The mean square radius and mean inverse square radius of a valence electron in Hellmann's pseudopotential, for l = 1

One particle moves in the 3D continuum with H = −½∇² + V, where V = −1/r + exp(−r/2)/r. Its lowest state with angular momentum l = 1 is ψ, with energy E₀. Enclose the mean square radius ⟨r²⟩ and the mean inverse square radius ⟨1/r²⟩, using trial functions that are r exp(−κr) times a polynomial of n terms. Bounds are rounded outwards. Widths are taken from the printed bounds; other table entries, intermediate steps and diagnostics use unrounded values.

The bound τ is rounded up, except where it multiplies another number. The table's energies E and the margin after “within” are rounded up too.

The core term is positive, so V ≥ −1/r, and the second l = 1 level is at least that Coulomb problem's, β = −1/18.

Take the radial trial function φ = g = r exp(−3r/10). Averages over the density g²r² are [rᵏ exp(−μr)] = (81/25000)(k + 4)!/(3/5 + μ)^(k + 5). Hφ = hg, with h = −2/(5r) − 9/200 + exp(−r/2)/r. So E = [h] = −3/50 − 9/200 + 972/73205 = −268581/2928200 ≈ −0.091722, and [h²] ≈ 3/625 + 27/5000 + 81/40000 − 648/166375 − 0.001195000 + 81/51200 ≈ 0.0087172, which before rounding leaves the variance σ² ≈ 0.00030425. By Temple and Eckart, φ's angle to ψ has tan θ ≤ τ = σ/(β − E) = 0.017443/0.036167 ≈ 0.4823.

A small angle alone does not bound an unbounded A. But expanding ⟨ψ|A|φ⟩ about either state shows that their means differ by at most τ(Δ + Δ_ψ), where Δ and Δ_ψ are the standard deviations of A in φ and ψ. For A = r², φ has ⟨A⟩ = 250/3 ≈ 83.33 and ⟨A²⟩ = 350000/27, so Δ = 77.58. The gap limits ψ's spread: Aψ's excited part has the energy ½⟨A′²⟩, so Δ_ψ² ≤ ⟨A′²⟩/(2(β − E)) = 55.30⟨r²⟩. The unknown X = ⟨r²⟩ then obeys X ≤ 120.7 + 3.586√X, so X ≤ 167.2. From below, A ≥ 0 is enough (Weinhold): ⟨A⟩ ≥ ⟨ψ|A|φ⟩²/83.33 ≥ (83.33 − 0.4823×77.58)²/(83.33(1 + τ²)) ≈ 20.52.

For A = 1/r², Hardy's inequality for l = 1 gives A ≤ 8T/9. For l = 1, the kinetic energy T obeys T/2 − 1/r ≥ −1/4, so T ≤ 2(H + 1/4). The error δ = φ − ψ cos θ has ‖δ‖² ≤ τ²/(1 + τ²) = 0.189 and, by Temple, ⟨δ|H − E₀|δ⟩ = E − E₀ ≤ σ²/(β − E) = 0.008413. So ⟨δ|T|δ⟩ ≤ 2(0.00841 + 0.189×0.1583) ≈ 0.077. In φ, ⟨A⟩ = 3/100 = 0.03, and since √⟨A⟩ is a norm, cos θ √⟨A⟩ in ψ is within 0.261 of 0.1732. That gives [0.000, 0.233].

Each row takes the round κ with the least τ, in a range set by a numerical estimate of ⟨r⟩, with round coefficients up to n = 2 and Ritz vectors beyond, all evaluated in exact rationals. The times leave out the search:
n | κ | ms | E | σ | τ | ⟨r²⟩ in φ | in ψ | ⟨1/r²⟩ in φ | in ψ
1 | 3/10 | 0.5 | −0.0917222 | 0.0174 | 0.483 | 83.33 | [20, 168] | 0.03000 | [0.000, 0.233]
2 | 1/2 | 1 | −0.0941993 | 0.00734 | 0.191 | 48.89 | [33.4, 67.9] | 0.04321 | [0.009, 0.105]
3 | 1/2 | 2 | −0.0945719 | 0.00103 | 0.0266 | 54.52 | [52.1, 57.2] | 0.03815 | [0.0323, 0.0446]
4 | 2/5 | 3 | −0.0945732 | 0.000939 | 0.0241 | 54.87 | [52.6, 57.3] | 0.03811 | [0.0327, 0.0439]
6 | 3/5 | 5 | −0.0945759 | 0.000306 | 0.00784 | 54.86 | [54.1, 55.7] | 0.03813 | [0.0363, 0.0400]
8 | 3/5 | 10 | −0.0945760 | 9.32×10⁻⁶ | 0.000239 | 54.868 | [54.846, 54.892] | 0.03813 | [0.03807, 0.03819]
12 | 2/3 | 19 | −0.0945760 | 4.38×10⁻⁷ | 1.13×10⁻⁵ | 54.8683 | [54.8672, 54.8694] | 0.0381268 | [0.0381241, 0.0381294]

The last intervals are 0.0040% and 0.014% of their middles wide. Finite differences (uncertified) give ⟨r²⟩ = 54.87 and ⟨1/r²⟩ = 0.03813, and the rest of the spectrum from −0.0466, so β keeps 81% of the gap. The worked φ's true tan θ is 0.24, against 0.49. For ⟨r²⟩, the true Δ_ψ is 45.8, against the last row's bound of 53.1.